Ground state of a quantum tree with one Dirichlet end

The wires are AB, BC, EF of length 1; BD, BE, EH, DO of length 2; DG of length 3. On each, the Hamiltonian is −d²/dx². At an end marked O, ψ = 0. At the vertices A to H, ψ is continuous and its outgoing slopes add up to zero. Bound the lowest level λ₁.

Bounds are rounded outwards (lower ones down, upper ones up), and the tabulated energies are rounded up. Gaps come from the printed bounds.

The total length is 14, and cutting AB, BC, BD, BE, DG, EF, EH or DO would isolate a part from O, so rearrangement onto an interval with one free end gives λ₁ ≥ π²/784 ≥ 0.0125.

The torsion function w solves −w″ = 1. Its vertex values, named after the vertices, obey Σ(own − neighbour's)/ℓ = Σℓ/2, summed over a vertex's wires, of lengths ℓ:

2A − 2B = 1
−2A + 6B − 2C − D − E = 6
−2B + 2C = 1
−3B + 8D − 2G = 21
−B + 4E − 2F − H = 5
−2E + 2F = 1
−2D + 2G = 9
−E + H = 2

So (A, B, C, D, E, F, G, H) = (85, 84, 85, 52, 100, 101, 61, 104)/2.

wire | ℓ | w, with x from the first end | maximum | ∫w | ∫w²
AB | 1 | 85/2 − x²/2 | 85/2 at A | 127/3 | 1792.1
BC | 1 | 42 + x − x²/2 | 85/2 at C | 127/3 | 1792.1
BD | 2 | 42 − 7x − x²/2 | 42 at B | 206/3 | 2400.3
BE | 2 | 42 + 5x − x²/2 | 50 at E | 278/3 | 4304.3
DG | 3 | 26 + 3x − x²/2 | 61/2 at G | 87 | 2528.4
EF | 1 | 50 + x − x²/2 | 101/2 at F | 151/3 | 2533.5
EH | 2 | 50 + 2x − x²/2 | 52 at H | 308/3 | 5270.9
DO | 2 | 26 − 12x − x²/2 | 26 at D | 80/3 | 468.3

For a positive function, the least value of −w″/w is a lower bound (Barta), so λ₁ ≥ 1/max w ≥ 0.01923. As a trial state, w gives λ₁ ≤ ∫w/∫w² ≈ 512.67/21090, at most 0.02431.

A bound on λ₂ comes from the trace of the Green function. Between vertices it is the inverse R of the conductance matrix, and R has the lower triangle

A: 5
B: 4 4
C: 4 4 5
D: 2 2 2 2
E: 4 4 4 2 6
F: 4 4 4 2 6 7
G: 2 2 2 2 2 2 5
H: 4 4 4 2 6 6 2 8

Setting ψ = 0 at all vertices lowers no level, and reduces Σ1/λₙ by T = Σℓ(Rᵤᵤ + Rᵤᵥ + Rᵥᵥ)/3 = (13 + 13 + 16 + 28 + 27 + 19 + 40 + 4)/3 = 160/3. It leaves the lowest levels π²/9 and π²/4. So 1/λ₁ ≤ T + 9/π², or λ₁ ≥ 0.01843, and 1/λ₂ ≤ T + 13/π² − 1/0.02431, or λ₂ ≥ 0.0739.

The energy of w is 512.67/21090 ≈ 0.024309, and its variance is 14/21090 − 0.024309² ≈ 7.29×10⁻⁵. Temple's bound is 0.024309 − 7.29×10⁻⁵/(0.0739 − 0.024309), so λ₁ ≥ 0.02283, above Barta's 0.01923. Each further step solves −v″ = w and replaces w by v. The table gives its energy and variance, and Temple's bound both with λ₂ ≥ 0.0739 and with λ₂ ≥ 0.136, which an exact count of levels proves.

step | upper | variance | lower, with 0.0739 | with 0.136 | smaller gap/upper | time so far
1 | 0.02431 | 7.29×10⁻⁵ | 0.02283 | 0.02365 | 2.7% | <1 ms
2 | 0.02400037 | 1.04×10⁻⁶ | 0.0239795 | 0.0239910 | 0.039% | 1 ms
3 | 0.02399154 | 3.16×10⁻⁸ | 0.02399090 | 0.02399125 | 0.0012% | 3 ms
4 | 0.02399126477 | 9.713×10⁻¹⁰ | 0.0239912453 | 0.0239912560 | 3.7×10⁻⁵% | 4 ms